Moment bounds for a linear bridge between formally t₂g² and t₂g³ ions

The cluster has eight orbitals and nine electrons, with model parameters in eV:
- ions A and B: orbitals xz, yz and xy at ε = −7.3, with xy raised by 0.5; U = 4, J = 0.8
- ligand L: orbitals x and y at ε = 0; no interaction
Each atom has Σ εᵢnᵢ + U Σ nᵢ↑nᵢ↓, plus Kanamori's (U − 5J/2)nᵢnⱼ − 2J Sᵢ·Sⱼ + J(c†ᵢ↑c†ᵢ↓cⱼ↓cⱼ↑ + h.c.) for each pair of its orbitals. The hopping −t Σσ (c†ᵢσ cⱼσ + h.c.) has t = 0.6 for A(xz)–L(x), A(yz)–L(y), B(xz)–L(x) and B(yz)–L(y).

E(S) is this finite model's lowest energy with total spin S, measured from −33.2 eV, the rounded minimum without hopping. Do high-degree operators on single atoms or bilinears between atoms give the better lower bound?

Bounds are rounded outwards (lower ones down, upper ones up). Gaps and percentages come from the printed numbers.

Writing n(s) for n electrons with spin s, the interacting atoms have these lowest energies at and near their fillings:
- A and B: 2(0) at −11.4; 2(1) at −13; 3(1/2) at −14.343; 3(3/2) at −16.6; 4(0) at −13.746; 4(1) at −15.1

Without hopping, a lowest state has 3(3/2) on A, 3(1/2) on L and 3(3/2) on B, at −16.6 − 16.6. With it, numerical eigenvectors give E(1/2) ≤ −0.9344, E(3/2) ≤ −0.9885, E(5/2) ≤ −1.0118 and E(7/2) ≤ −0.3824. For certified lower bounds we minimize ⟨H⟩ over symmetric moments that make ⟨X†Y⟩ positive semidefinite for X and Y in one list for the whole cluster, in a state annihilated by Σnᵢ − 9, by the total Sᶻ − S and S⁺, and by operators that lead to an impossible sector. The list always has 1, c, c† and the bilinears within each atom.

One route adds the bilinears between atoms, which gives the D, Q and G conditions. The other makes each interacting atom's density matrix positive, and adds the spin-½ parts of its cubic operators c†cc and quintic ones c†c†ccc, with adjoints, in which just one orbital, a hopping one, appears an odd number of times. For example, with A's orbitals numbered in order, the commutator of c₁↑ with that atom's energy is −7.3c₁↑ + 4n₁↓c₁↑ + 1.6n₂↑c₁↑ + 2.4n₂↓c₁↑ − 0.8S⁻₂c₁↓ + 0.8c†₁↓c₂↓c₂↑ + 1.6n₃↑c₁↑ + 2.4n₃↓c₁↑ − 0.8S⁻₃c₁↓ + 0.8c†₁↓c₃↓c₃↑. Spin dressing adds Sᶻc↑ + S⁻c↓, with an ion's spin and another atom's hopping electron.

constraints | moments for each S | seconds | E(1/2) ≥ | E(3/2) ≥ | E(5/2) ≥ | gap/|E(5/2)|
atomic density matrices | 132, 132, 132 | 0.4 | −2.940 | −2.714 | −2.148 | 112%
those + cubic | 216, 216, 216 | 1.0 | −1.705 | −1.648 | −1.302 | 29%
those + cubic + quintic | 938, 938, 938 | 10 | −1.651 | −1.604 | −1.283 | 27%
DQG | 208, 208, 208 | 0.9 | −1.176 | −1.169 | −1.0316 | 2.0%
DQG + atomic density matrices | 246, 246, 246 | 1.8 | −1.163 | −1.167 | −1.0315 | 1.9%
both routes | 1024, 1024, 1024 | 15 | −1.148 | −1.134 | −1.0253 | 1.3%
both + spin dressing | 1209, 1209, 1209 | 30 | −1.138 | −1.131 | −1.0227 | 1.1%

For the sextet, which hopping takes down to −1.01 eV, the atomic route leaves 14 times the gap that DQG does. The trial states put the quartet 23.3 meV above the sextet, but the best bracket on E(3/2) is 142.5 meV wide, so the table doesn't prove that order. These are some uncertified optimal moments for S = 5/2, each rounded on its own, where a hop is Σσ (c†c + h.c.).

mean of | first row | with cubic | DQG | last row | trial state, symmetrized
electrons in A(xz) | 1.000 | 1.076 | 1.076 | 1.074 | 1.073
electrons in A(xy) | 1.000 | 1.000 | 1.000 | 1.000 | 1.000
electrons in L(x) | 1.500 | 1.348 | 1.349 | 1.351 | 1.355
spin squared on A | 3.679 | 3.395 | 3.390 | 3.395 | 3.403
hop A(xz)–L(x) | 0.942 | 0.809 | 0.723 | 0.721 | 0.717
spin product of A and B | 0.598 | 1.435 | 1.923 | 1.927 | 1.952

Scaling every hopping changes the comparison as follows.

S | factor | E(S) ≤ | with cubic | gap | DQG | gap
1/2 | 0.25 | −0.0635 | −0.1445 | 128% | −0.0850 | 34%
1/2 | 0.5 | −0.2484 | −0.534 | 115% | −0.3287 | 32%
1/2 | 2 | −3.2386 | −4.528 | 40% | −3.628 | 12%
1/2 | 4 | −9.2995 | −10.812 | 16% | −9.618 | 3.4%
3/2 | 0.25 | −0.0700 | −0.1443 | 106% | −0.0860 | 23%
3/2 | 0.5 | −0.2706 | −0.530 | 96% | −0.3313 | 22%
3/2 | 2 | −3.3473 | −4.274 | 28% | −3.597 | 7.5%
3/2 | 4 | −9.5392 | −10.321 | 8.2% | −9.670 | 1.4%
5/2 | 0.25 | −0.07636 | −0.1403 | 84% | −0.07718 | 1.1%
5/2 | 0.5 | −0.2908 | −0.451 | 55% | −0.2971 | 2.2%
5/2 | 2 | −3.0275 | −3.437 | 14% | −3.0474 | 0.66%
5/2 | 4 | −7.7380 | −8.110 | 4.8% | −7.7488 | 0.14%